A characteristic polynomial for atoms coupled to cavities on an open chain of three sites

The bonds ⟨ij⟩ are 1–2, 2–3. N bosonic excitations hop by −Σ t(bᵢ†bⱼ + bⱼ†bᵢ). On sites 1 and 3 a two-level atom holds at most one, at energy δ, and elsewhere a cavity holds any number, at energy 0. Enclose the lowest eigenvalue E₀ for
  (a) N = 2; t = 1; δ = −6
  (b) N = 2; t = 1; δ = 1
  (c) N = 2; t = 3; δ = −1
  (d) N = 2; t = 2; δ = −3

Bounds are rounded outwards (lower ones down, upper ones up). Percentages come from the rounded numbers as printed.

(a) Use the symmetric wavefunction ψ of the N positions, labelled by the sites' occupations. A hop from a site with n bosons then carries a factor n. No off-diagonal element is positive, so by Perron–Frobenius some ground state is nonnegative and has every symmetry. Up to the site permutation (1 3), the amplitudes (with their weights) are ψ₁ on 110 (4), ψ₂ on 101 (2), ψ₃ on 020 (1). The weight w counts the configurations that share an amplitude, times N!/Π nᵢ!. H is symmetric for the squared norm Σ wψ², and ⟨H⟩ = Σ wψ(Hψ)/Σ wψ². On the amplitudes, H acts as
  (Hψ)₁ = −6ψ₁ − ψ₂ − ψ₃
  (Hψ)₂ = −2ψ₁ − 12ψ₂
  (Hψ)₃ = −4ψ₁
The sums of the principal minors, size by size, are −6 − 12 = −18; 70 − 4 = 66; 48. So q(x) = det(x − H) = x³ + 18x² + 66x − 48.

Expand about a whole number just below the spectrum: q(−13 + u) = u³ − 21u² + 105u − 61. The roots u are real because H is Hermitian, and positive because the signs alternate. With cₖ the coefficient of uᵏ, Σ 1/u = −c₁/c₀ and Σ 1/u² = (c₁² − 2c₀c₂)/c₀², and each sum exceeds the term of the lowest root. Σ 1/u = 105/61 gives E₀ ≥ −12.4191 (Newton's step), and Σ 1/u² = (105² − 2·61·21)/61² gives E₀ ≥ −13 + 61/√8463 ≥ −12.3370. The quotient of the sums is a weighted mean of the roots, so E₀ ≤ −13 + 105·61/8463 ≤ −12.2431. The trial state ψ = (2, 12, 1) has Hψ = (−25, −148, −8) and ⟨H⟩ = (−200 − 3552 − 8)/(16 + 288 + 1) = −752/61 ≤ −12.3278.

Hence −12.3370 ≤ E₀ ≤ −12.3278, a gap of 2.8% of the trial energy's depth below the best unsymmetrized configuration (at −12). Numerically (uncertified) E₀ ≈ −12.33286, so the upper bound has 55% of the slack.

(b) Now
  (Hψ)₁ = ψ₁ − ψ₂ − ψ₃
  (Hψ)₂ = −2ψ₁ + 2ψ₂
  (Hψ)₃ = −4ψ₁
The minors add to 1 + 2 = 3; −4; −8. So q(x) = x³ − 3x² − 4x + 8.

Now q(−2 + u) = u³ − 9u² + 20u − 4. Σ 1/u = 5 gives E₀ ≥ −1.8000, and Σ 1/u² = (20² − 2·4·9)/4² gives E₀ ≥ −2 + 4/√328 ≥ −1.7792. Their quotient gives E₀ ≤ −2 + 20·4/328 ≤ −1.7560. The trial state ψ = (4, 2, 9) has Hψ = (−7, −4, −16) and ⟨H⟩ = (−112 − 16 − 144)/(64 + 8 + 81) = −16/9 ≤ −1.7777.

Hence −1.7792 ≤ E₀ ≤ −1.7777, a gap of 0.084% of the trial energy's depth below the best unsymmetrized configuration (at 0). Numerically E₀ ≈ −1.77846, so the upper bound has 51% of the slack.

(c) Now
  (Hψ)₁ = −ψ₁ − 3ψ₂ − 3ψ₃
  (Hψ)₂ = −6ψ₁ − 2ψ₂
  (Hψ)₃ = −12ψ₁
The minors add to −1 − 2 = −3; −16 − 36 = −52; 72. So q(x) = x³ + 3x² − 52x − 72.

Now q(−9 + u) = u³ − 24u² + 137u − 90. Σ 1/u = 137/90 gives E₀ ≥ −8.3431, and Σ 1/u² = (137² − 2·90·24)/90² gives E₀ ≥ −9 + 90/√14449 ≥ −8.2513. Their quotient gives E₀ ≤ −9 + 137·90/14449 ≤ −8.1466. The trial state ψ = (2, 2, 3) has Hψ = (−17, −16, −24) and ⟨H⟩ = (−136 − 64 − 72)/(16 + 8 + 9) = −272/33 ≤ −8.2424.

Hence −8.2513 ≤ E₀ ≤ −8.2424, a gap of 0.14% of the trial energy's depth below the best unsymmetrized configuration (at −2). Numerically E₀ ≈ −8.24680, so the lower bound has 51% of the slack.

(d) Now
  (Hψ)₁ = −3ψ₁ − 2ψ₂ − 2ψ₃
  (Hψ)₂ = −4ψ₁ − 6ψ₂
  (Hψ)₃ = −8ψ₁
The minors add to −3 − 6 = −9; 10 − 16 = −6; 96. So q(x) = x³ + 9x² − 6x − 96.

Now q(−9 + u) = u³ − 18u² + 75u − 42. Σ 1/u = 25/14 gives E₀ ≥ −8.4400, and Σ 1/u² = (75² − 2·42·18)/42² gives E₀ ≥ −9 + 42/√4113 ≥ −8.3452. Their quotient gives E₀ ≤ −9 + 75·42/4113 ≤ −8.2341. The trial state ψ = (3, 5, 3) has Hψ = (−25, −42, −24) and ⟨H⟩ = (−300 − 420 − 72)/(36 + 50 + 9) = −792/95 ≤ −8.3368.

Hence −8.3452 ≤ E₀ ≤ −8.3368, a gap of 0.36% of the trial energy's depth below the best unsymmetrized configuration (at −6). Numerically E₀ ≈ −8.33899, so the lower bound has 74% of the slack.